Temple's bound for an excited level of Be₂H₄¹¹⁺ as a piece of the body-centred cubic lattice

Nuclei 1–6, of charges 1, 1, 4, 4, 1, 1, are fixed at (0,1,0), (1,0,1), (1,2,1), (2,1,0), (2,3,0) and (3,2,1), in units of 1.5/√3. An electron in ℝ³, at distances r₁, …, r₆ from them, has H = −½Δ − 1/r₁ − 1/r₂ − 4/r₃ − 4/r₄ − 1/r₅ − 1/r₆ in atomic units. We enclose the lowest level E that transforms like x+y under C₂h, about the centroid, from a trial function's mean ⟨H⟩ and variance σ².

Bounds are rounded outwards (lower ones down, upper ones up), and gaps come from the printed numbers. Each basis's ⟨H⟩ and Eckart's numerator are rounded up, and ρ and Eckart's denominator down.

The point group C₂h makes the sites within {1,2,5,6} and {3,4} equivalent. The distances, which the sums use unrounded, are
site | to 1 | to 2 | to 3 | to 4 | to 5 | to 6 | others' charge/distance, summed
1 | 0 | 1.5 | 1.5 | 1.73 | 2.45 | 2.87 | 6.40
3 | 1.5 | 1.73 | 0 | 1.5 | 1.5 | 1.73 | 5.15

All trial functions below have E's symmetry. If ρ is at most the next level of that symmetry, then ⟨(H−E)(H−ρ)⟩ ≥ 0, so E ≥ ⟨H⟩ − σ²/(ρ − ⟨H⟩) once ⟨H⟩ < ρ. Birman–Schwinger with N Sturmian shells on each of the 6 sites and a bounded tail certifies these floors under the first three such levels:
N | lowest | second | third | time
2 | −11.2 | −10.8 | −8.82 | 30 ms
4 | −7.98 | −5.83 | −4.90 | 30 ms
6 | −7.75 | −5.04 | −4.42 | 70 ms
8 | −7.73 | −4.95 | −4.36 | 0.2 s
12 | −7.72 | −4.92 | −4.35 | 1.6 s
14 | −7.718 | −4.910 | −4.347 | 5.0 s
So take ρ = −4.91.

As a first trial function u, add up
5e^(−0.5rᵢ²) + 10e^(−2.5rᵢ²) + e^(−15rᵢ²) for i = 1,2, and its negative for i = 5,6.
With T = −½Δ and V = T − H, normalized u has ⟨T⟩ = 1.39, ⟨V⟩ = 7.85, ‖Tu‖² = 4.77, 2⟨Tu,Vu⟩ = 26.78 and ⟨V²⟩ = 66.69. So ⟨H⟩ is in [−6.47, −6.46] and σ² = ‖Hu‖² − ⟨H⟩² ≈ 4.77 − 26.78 + 66.69 − 41.79, from unrounded integrals, is at most 2.91, which gives E ≥ −6.47 − 2.91/1.55 ≥ −8.35.

Now give each site Gaussians with exponents 0.05×2.5ʲ, j = 0–32 for s, 0–16 for p, 0–7 for d and 2–5 for f, and keep their combinations of that symmetry; the interval integrals take 23 s. Temple uses the Ritz vector, and Lehmann's bound is Temple's maximized over the basis, which grows in j or in angular momentum, whichever gives the smaller σ². The split is the percentage of σ² within 0.05 of a site, from 0.05 to 0.5, and beyond 0.5 (uncertified).
basis | size | ⟨H⟩ | σ² ≤ | split | Temple | Lehmann | its gap/(−E)
s, j≤4 | 5 | −6.662 | 3.16 | 9/26/65 | −8.47 | −8.25 | 21%
sp, j≤4 | 25 | −7.594 | 1.51 | 10/44/46 | −8.16 | −8.02 | 5.5%
sp, j≤7 | 40 | −7.620 | 0.881 | 15/17/68 | −7.95 | −7.83 | 2.7%
spd, j≤7 | 96 | −7.7111 | 0.212 | 54/19/27 | −7.787 | −7.774 | 0.82%
spd, j≤11 | 116 | −7.7113 | 0.0872 | 25/10/65 | −7.743 | −7.734 | 0.29%
spdf, j≤11 | 156 | −7.71578 | 0.0236 | 89/3/8 | −7.7242 | −7.7204 | 0.060%
spdf, j≤16 | 181 | −7.71578 | 0.00477 | 47/12/41 | −7.7175 | −7.7173 | 0.020%
spdf, j≤21 | 186 | −7.715783 | 0.00282 | 11/20/69 | −7.71679 | −7.71643 | 0.0084%
spdf, j≤26 | 191 | −7.715783 | 0.00263 | 4/21/75 | −7.71673 | −7.71633 | 0.0071%
spdf, j≤32 | 197 | −7.715783 | 0.00261 | 4/21/75 | −7.71672 | −7.71632 | 0.0070%
In the last row Temple's bound is 0.00261/2.81 ≈ 0.00093 under ⟨H⟩, and beats the Sturmian floor −7.718.

Raising the top exponent from 1192 to 116415 divides σ² by 4.9 and lifts Temple's bound by 0.0067, while the unrounded ⟨H⟩ moves by 7×10⁻⁷. In the row sp, j≤7, Lehmann's vector cuts Temple's error, measured from −7.715783, 2.1-fold although only 90% of it is the wanted state; 6% is the last row's second Ritz state, at −4.91.

Leaving out some of the 197 functions moves the two unrounded bounds as follows:
left out | ⟨H⟩ rises by | Lehmann falls by
j>11 | 6.6×10⁻⁷ | 0.0040
exponents up to 0.125 | 5.6×10⁻⁶ | 7.1×10⁻⁶
p | 0.084 | 0.017
d | 0.054 | 0.0076
f | 0.0044 | 0.0017
those on {1,2,5,6} | 0.023 | 0.055
those on {3,4} | 0.067 | 0.011

The second level's floor from N = 2, −10.8, is under E itself and can't serve as ρ. With ρ = −5.83 from N = 4, Temple's last gap would be 0.0014 in place of 0.00093. Lehmann's method with two levels under ρ = −4.35 gives E ≥ −7.71634, no gain. Its floor for the second level of this symmetry is no better than the Sturmian one, which, with the second Ritz value, puts that level in [−4.9100, −4.9052], which is [2.8057, 2.8112] above E. By Eckart's inequality, at most (⟨H⟩ − E)/(ρ − E) ≤ 0.00054/2.80 ≤ 0.00020 of the last Ritz vector's squared norm lies outside the true state. Altogether −7.71632 ≤ E ≤ −7.715783.